The transverse-field Ising model on a pentagonal cupola, at Γ = 1

With Pauli matrices on 15 sites, H = C − Γ Σ Xᵢ and C = Σ J ZᵢZⱼ over 25 bonds:
J = 2 on 1–10, 2–3, 3–12, 6–13, 7–14, 10–15, 13–14
J = 1 on 1–11, 2–11, 4–12, 9–15, 11–12, 11–15, 12–13, 14–15
J = −1 on 1–2, 3–4, 4–5, 5–6, 5–13, 6–7, 7–8, 8–9, 8–14, 9–10
Bound the lowest energy E₀.

Bounds are rounded outwards (lower ones down, upper ones up), and the values g(b) are rounded down before they are summed. Errors come from the printed bounds.

C is least, −24, in 10 configurations, such as {3,4,5,7…11,13} down, which frustrates 5–6, 6–7, 8–14, 14–15. So −24 − 15×1 = −39 ≤ E₀ ≤ −24. Give each site half of its bonds' energy, of size at most ½Σ|J|. Xᵢ anticommutes with that, so E₀ ≥ −4×√(1² + 1.5²) − 5×√(1² + 2²) − 4×√(1² + 2.5²) − 2×√(1² + 3²) ≥ −35.487. That ignores frustration. Sharing out only 0.55C, and bounding the rest by C's minimum, E₀ ≥ −0.45×24 − 4×√(1² + 0.825²) − 5×√(1² + 1.1²) − 4×√(1² + 1.375²) − 2×√(1² + 1.65²) ≥ −34.079.

No off-diagonal element is positive, so E₀ ≥ min Hψ/ψ over configurations, for any ψ > 0 (Barta). Take ψ = r^(C/2) with r = 0.732. If flipping site i raises C by 2bᵢ, then Hψ/ψ = Σ g(bᵢ) with g(b) = −b/2 − 0.732ᵇ, which is at least −3.154 at b = 6, −2.711 at 5, −2.288 at 4, −1.893 at 3, −1.536 at 2, −1.232 at 1, −1 at 0, −0.867 at −1, −0.867 at −2, −1.05 at −3, −1.484 at −4, −2.259 at −5, −3.501 at −6. The worst configuration at 7 of the 25 values of C:
C | configurations | down spins of the worst | Hψ/ψ
−24 | 10 | {3,4,5,7…11,13} | g(6) + 3g(5) + 3g(4) + 3g(3) + 2g(2) + 2g(1) + g(0) ≥ −30.366
−22 | 20 | {3,4,5,7,9,10,11,13} | g(6) + 3g(5) + 4g(4) + 2g(3) + 2g(1) + 2g(0) + g(−1) ≥ −29.556
−20 | 66 | {3,4,5,8,9,10,11,13} | g(6) + 3g(5) + 3g(4) + 3g(3) + g(2) + g(1) + g(−1) + 2g(−2) ≥ −29.199
−8 | 1962 | {3,4,5,8,9,10,11} | 2g(5) + 3g(4) + 4g(3) + 2g(−1) + 2g(−2) + 2g(−6) ≥ −30.328
0 | 3800 | {3,4,5,8,9,10} | 2g(5) + 2g(3) + 2g(2) + 2g(1) + 2g(−1) + 2g(−2) + g(−4) + 2g(−6) ≥ −26.698
8 | 1962 | {3,5,8,9,11} | 2g(4) + g(3) + 2g(1) + g(0) + 2g(−1) + 2g(−2) + 2g(−3) + g(−5) + 2g(−6) ≥ −24.762
24 | 2 | {5,8} | 2g(−1) + 4g(−2) + 4g(−3) + g(−4) + 2g(−5) + 2g(−6) ≥ −22.406
The other 18 values of C give at least −29.345, so Barta's bound is E₀ ≥ −30.366.

The eigenvector certifies −27.91705 ≤ E₀ ≤ −27.91704. It has mean X ≈ 0.44, and weight ≈ 0.49 on the 10 minima of C. Optimized Barta and Rayleigh bounds, with sizes counted after symmetry, and errors from that upper end relative to the 3.91704 that it gains below −24:
  log ψ ∝ C (1 parameter): −30.352 (62%) and −27.045 (22%)
  a weight per bond (14 parameters, 0.1 s): −28.970 (27%) and −27.421 (13%)
  + ZᵢZⱼ at distance 2 (32 parameters, 0.8 s): −28.382 (12%) and −27.782 (3.4%)
  + all ZᵢZⱼ (56 parameters, 0.9 s): −28.275 (9.1%) and −27.849 (1.7%)
  + any function of each bᵢ (69 parameters, 16 s): −28.047 (3.3%) and −27.893 (0.61%)
Minimizing ⟨H⟩ subject only to ⟨O†O⟩ ≥ 0 needs no enumeration. It gives −29.152 (32%; 176 moments) with O spanned by 1 and single Paulis and −29.085 (30%; 463 moments, 0.2 s) with bond ZZ too.

The two simple lower bounds at other fields, each retuned, with wC shared out among the sites and the rest bounded by C's minimum:
Γ | w | anticommutation ≥ | r | Barta ≥ | E₀ ≤
0.25 | 0.15 | −26.54 | 0.572 | −24.98 | −24.43
3 | 1 | −55.55 | 0.864 | −53.07 | −49.13
10 | 1 | −153.55 | 0.9511 | −152.69 | −151.15